Barta bounds for the 3dπ level of KF²⁷⁺ at R = 0.8

An electron in ℝ³ has H = −½Δ − 19/r_A − 9/r_B in atomic units, with A and B fixed 0.8 apart. With ξ = (r_A+r_B)/0.8 and η = (r_B−r_A)/0.8, 3dπ is ρe^(iφ)f(ξ)g(η), in cylindrical ρ and φ, where f has no node and g has one node. We enclose its energy E without any integral.

Bounds are rounded outwards (lower ones down, upper ones up). Gaps come from the printed bounds.

For E = −(25/8)p², 2r_Ar_B(H−E) acts on fg as the sum of
X = −(ξ²−1)∂² − 4ξ∂ + p²(ξ²−1) − 22.4ξ and Y = −(1−η²)∂² + 4η∂ + p²(1−η²) − 8η.
X's lowest eigenvalue α and Y's second β grow with p and cancel at 3dπ, so α + β ≥ 0 at some p proves E ≥ −(25/8)p². Barta's inequality, applied between the nodes, keeps them within the ranges of Xf/f and Yg/g for trial functions with the right numbers of nodes. These ratios have poles unless Xf and Yg vanish at the nodes.

From below, take p = 3.355, t = (ξ−1)/(ξ+1) in [0,1), and f = (ξ+1)^(1.339) e^(−3.355ξ)h(t). Then Xf/f has the term (6.71×3.339 − 22.4)ξ ≥ 0.00469, and the rest is −11.6627 − 3.1319t − [t(1−t)²h″ + (2 − 12.742t − 2.678t²)h′]/h. Put h = exp(∫v dt) with v = 0.233. That makes the rest
−12.1287 − 0.2173t + 0.7326t² − 0.0543t³,
whose turning and end values are −12.1287 at t = 0, −12.1450 at 0.15 and −11.6678 at 1. Adding the ξ term's 0.00469, α ≥ −12.141.
Put g = (η−0.632)exp(∫v dη) with v = ℓ + (η−0.632)(1.158 − 0.56η), where ℓ ≈ 2.1046 has the least degree that makes Yg vanish at 0.632. Then Yg/g = 11.2560 − 8η − 11.2560η² − (1−η²)(3.3965 + 3.0311η + 0.7484η² − 1.6934η³ + 0.3136η⁴) + 4η(1.3728 + 1.5119η − 0.56η²) − (−4.3443 − 5.3293η − 2.316η² + 1.12η³), the last bracket coming from differentiating the factor (η−0.632). That is
12.2038 − 0.2106η − 0.2442η² + 1.3644η³ + 0.4348η⁴ − 1.6934η⁵ + 0.3136η⁶,
whose turning and end values are 13.2475 at η = −1, 12.1498 at −0.59, 12.2267 at −0.19, 12.1551 at 0.30, 12.2834 at 0.81 and 12.1684 at 1. So β ≥ 12.149, α + β ≥ 0.008, and E ≥ −(25/8)(3.355)² ≥ −35.18. Here and below, coefficients are shown rounded, but each step and value uses the exact ones.

From above, take p = 3.325, and f = (ξ+1)^(1.36) e^(−3.325ξ)h(t). Then Xf/f has the term (6.65×3.36 − 22.4)ξ ≤ −0.056, and the rest is −11.764 − 3.2096t − [t(1−t)²h″ + (2 − 12.58t − 2.72t²)h′]/h. Put h = exp(∫v dt) with v = 0.21. That makes the rest
−12.184 − 0.6119t + 0.6594t² − 0.0441t³,
whose turning and end values are −12.1840 at t = 0, −12.3307 at 0.49 and −12.1806 at 1. Adding the ξ term's −0.056, α ≤ −12.236.
Put g = (η−0.63)exp(∫v dη) with v = ℓ + (η−0.63)(1.08 − 0.47η), where ℓ ≈ 2.0892 has the least degree that makes Yg vanish at 0.63. Then Yg/g = 11.0556 − 8η − 11.0556η² − (1−η²)(3.3608 + 2.9373η + 0.5694η² − 1.2935η³ + 0.2209η⁴) + 4η(1.4088 + 1.3761η − 0.47η²) − (−4.4724 − 5.1184η − 2.16η² + 0.94η³)
= 12.1672 − 0.1837η − 0.5998η² + 1.4108η³ + 0.3485η⁴ − 1.2935η⁵ + 0.2209η⁶,
whose turning and end values are 12.2032 at η = −1, 11.8276 at −0.77, 12.1783 at −0.11, 12.0838 at 0.44, 12.1364 at 0.83 and 12.0704 at 1. So β ≤ 12.204, α + β ≤ −0.032, and E ≤ −(25/8)(3.325)² ≤ −34.54.

At p = 3.355, α's floor −12.141 becomes −14.79 without the coefficient 0.233. At p = 3.355, β's floor 12.149 becomes 9.61 with the node 0.632 at 0.582, 11.24 with the node 0.632 at 0.682, 5.68 without the coefficient 1.158 and 9.59 without the coefficient −0.56. Without (ξ+1)^(1.339), Xf/f would fall like −8.98ξ and give no bound.

Tuning p, the nodes and the polynomials in the two exponents, of the listed degrees in t and η, gives these bounds on E. It starts from a fit to the finite-difference results below. The slack is how far the floors lie under α and β at the true p.
degrees | lower | upper | gap/(−E) | slack under α, β | time
0, 1 | −67.0 | −30.7 | 104% | 3, 7 | 30 ms
0, 2 | −40.9 | −33.1 | 22% | 3, 0.9 | 50 ms
1, 3 | −35.15 | −34.70 | 1.3% | 0.005, 0.07 | 60 ms
1, 4 | −35.15 | −34.73 | 1.2% | 0.005, 0.06 | 0.1 s
2, 5 | −35.032 | −34.990 | 0.12% | 0.0008, 0.008 | 80 ms
3, 7 | −35.0199 | −35.0125 | 0.021% | 4×10⁻⁶, 0.003 | 90 ms
4, 9 | −35.01557 | −35.01479 | 0.0022% | <10⁻⁶, 0.0002 | 0.1 s

Finite differences, uncertified, give E ≈ −35.0152 and α = −β ≈ −12.18, with g vanishing at η ≈ 0.631.